Weighted clusters for the SU(4) Heisenberg model on a planar tiling (5⁴; 5².8), J = (1, 0.2, 0.5)

SU(4) spins, each with four colours, sit on an infinite planar tiling with the polygons (5⁴; 5².8) around its vertices. Its 2D cell has nine sites (A, B1 to B4, C1 to C4), and C3(0,−1) is C3 shifted by (0,−1) cells. Each cell's 14 bonds form three symmetry classes:
class 1, J₁ = 1: B1–C2, B1–C4, B2–C1, B2–C3(0,−1), B3–C1, B3–C2(1,0), B4–C3, B4–C4(1,1) (making octagons)
class 2, J₂ = 0.2: B1–B2, B3–B4 (making dimers)
class 3, J₃ = 0.5: A–C1, A–C2, A–C3, A–C4(0,1) (making four-arm stars)
H = Σ J Pᵢⱼ counts each bond once. Pᵢⱼ swaps two sites' colours. Bound the ground-state energy per site, e.

Bounds are rounded outwards (lower ones down, upper ones up). Unless stated otherwise, gaps and percentages come from the printed numbers.

Let p₁, p₂, p₃ be the means of ⟨P⟩ over each class. Then e = (8/9)p₁ + (2/45)p₂ + (2/9)p₃. The contents of Young diagrams with at most four rows show p₁ ≥ −1 on a bond, p₂ ≥ −1 on a bond and 4p₃ ≥ −3 on a four-arm star (A, C1, C2, C3, C4(0,1)). Multiplying by 8/9, 2/45 and 1/18 and summing gives e ≥ −1.1000.

Any state bounds e from above. These repeat a unit along the given cell vectors, perhaps with commuting or disjoint gates on top, so that interval arithmetic can evaluate them on the infinite lattice.
optimized unit | repeated by | e ≤
nine unentangled spins | (1,0) (0,1) | 10⁻⁶
two 8-site and two 1-site clusters | (1,1) (1,−1) | −0.7167
two 8-site and two 1-site clusters joined by three 2-site gates | (1,1) (1,−1) | −0.7264

For Anderson's cluster bound, spread one cell's total couplings, 8 for p₁, 0.4 for p₂ and 2 for p₃, over the matching terms in a cluster, to make an operator W. Averaged over its symmetry copies, ⟨W⟩ = 9e in the ground state, so e ≥ λ/9 for its lowest eigenvalue λ. The weights can be tuned, and other terms added with weights that cancel over equivalent places, since neither changes that average. These are four of 28 clusters tried with tuned weights, each the best trade-off of bound and simplicity in its size range, except III, picked as a weaker contrast:
I, a class-1 bond with its four neighbours: B1, C2, B2, A, B3(−1,0), C4
II, B1 with its three neighbours and four further sites: B1, B2, C2, C4, A, A(0,−1), B3(−1,0), B4(−1,−1)
III, a class-2 bond with its four neighbours and two further sites: B1, B2, C1, C2, C4, C3(0,−1), A, A(0,−1)
IV, B1 with its three neighbours and six further sites: B1, B2, C2, C4, C1, C3(0,−1), A, A(0,−1), B3(−1,0), B4(−1,−1)

The table has certified lower bounds on e, with the number of free weights in brackets. The gap is from a row's best bound to the best trial state's energy, relative to 1.0153, that state's depth below the infinite-temperature energy 13/45.
cluster | sites | bonds by class | equal weights | tuned weights | added pair terms | added three-site terms | gap | seconds
I | 6 | 3+1+1 | −0.9658 | −0.9469 (2) | −0.9200 (5) | −0.9199 (7) | 19% | 0.2
II | 8 | 4+1+2 | −0.9359 | −0.8956 (1) | −0.8542 (3) | −0.8532 (5) | 12% | 0.4
III | 8 | 4+1+4 | −1.0066 | none free | none free | none free | 28% | <0.1
IV | 10 | 6+1+4 | −0.9021 | −0.8637 (3) | −0.8439 (8) | not run | 12% | 3
On IV, tuned weights close 22% of the gap from −0.9021 and added pair terms 11%. The 6 sites of I beat the 8 of III by 0.0867.

Number the sites of IV from 1 to 10. Each row's terms share its weight evenly.
for | terms | equal weight | mean in a ground state of that W | tuned weight
p₁ | 1–3, 1–4 | 8/3 | −0.786 | 5.3
p₁ | 2–5, 2–6 | 8/3 | −0.952 | 0.7
p₁ | 3–9, 4–10 | 8/3 | −0.966 | 2
p₂ | 1–2 | 0.4 | 0.042 | 0.4
p₃ | 3–7, 4–8 | 1 | −0.203 | 1.3
p₃ | 5–7, 6–8 | 1 | −0.722 | 0.7
Equal weights let p₁ be −0.966 on 3–9 but −0.786 on the equivalent 1–3. Tuning gives these two terms the weights 1.0 and 2.7, and both means become −0.838 in a mixture of the tuned W's lowest states. For the Young diagrams [3,3,2,2], [3,3,3,1], [4,2,2,2], [4,3,2,1], [5,2,2,1], W's lowest levels are −7.7732, −7.7582, −7.7559, −7.5821, −7.2932, and no other sector goes below the least of them. With these rounded weights, interval Cholesky factorization proves W ≥ −7.7733, so e ≥ −0.8637.

That optimum still tells apart operators that the lattice makes equivalent. Added terms equalize the sets (a), (b) and (c) in turn, each the best of up to four tried, using four of the five further free weights.
set | added terms | mean just before its turn | weight
(a) | P on 1–7, 1–8 | −0.006 | 0.38
(a) | P on 2–7, 2–8 | 0.061 | 0.06
(a) | P on 7–9, 8–10 | −0.714 | −0.44
(b) | P on 3–8, 4–7 | 0.309 | 0.12
(b) | P on 5–8, 6–7 | −0.030 | −0.12
(c) | P on 3–4 | −0.312 | 0.14
(c) | P on 5–6 | −0.422 | −0.14
The six earlier weights are now 4.51, 0.61, 2.88, 0.4, 1.72, 0.28. With this rounding, W ≥ −7.5984, so e ≥ −0.8443, a gain of 0.0194. With unrounded weights, the three steps bring 86%, 11% and 3% of the gain. The table's −0.8439 comes from a separate certificate, with all eight free weights tuned to seven decimals.

The best lower bound is the table's entry for IV with added pair terms, whose certificate isn't printed. So −0.8439 ≤ e ≤ −0.7264, which is 0.7264 to 0.8439 below the unentangled state's 0.
uncertified mean | optimum of cluster IV | best trial state | difference × coefficient in e
p₁ | −0.8149 | −0.8425 | −0.0245
p₂ | 0.1226 | 0.2500 | 0.0057
p₃ | −0.5624 | 0.0509 | 0.1363
The last column adds up to 0.1175, which is cluster IV's gap.

Retuning cluster II, without added terms, at other values of J₃ gives these bounds, beside its uncertified means:
J₃ | e ≥ | p₁ | p₂ | p₃
−0.1 | −0.8100 | −0.89 | 0.01 | 0.36
0.1 | −0.7931 | −0.89 | 0.02 | −0.12
0.3 | −0.8296 | −0.84 | 0.0001 | −0.63
0.7 | −0.9715 | −0.78 | 0.02 | −0.88
0.9 | −1.0517 | −0.77 | 0.02 | −0.92
1.3 | −1.2183 | −0.75 | 0.03 | −0.95
Used as a trial state at another J₃, the original ground state has energy e + ((4/9)p₃)(J₃ − 0.5), which can't be below that row's bound. Since e ≤ −0.7264, J₃ = −0.1 gives p₃ ≤ (−0.8100 + 0.7264)/(−4/15) ≤ 0.314.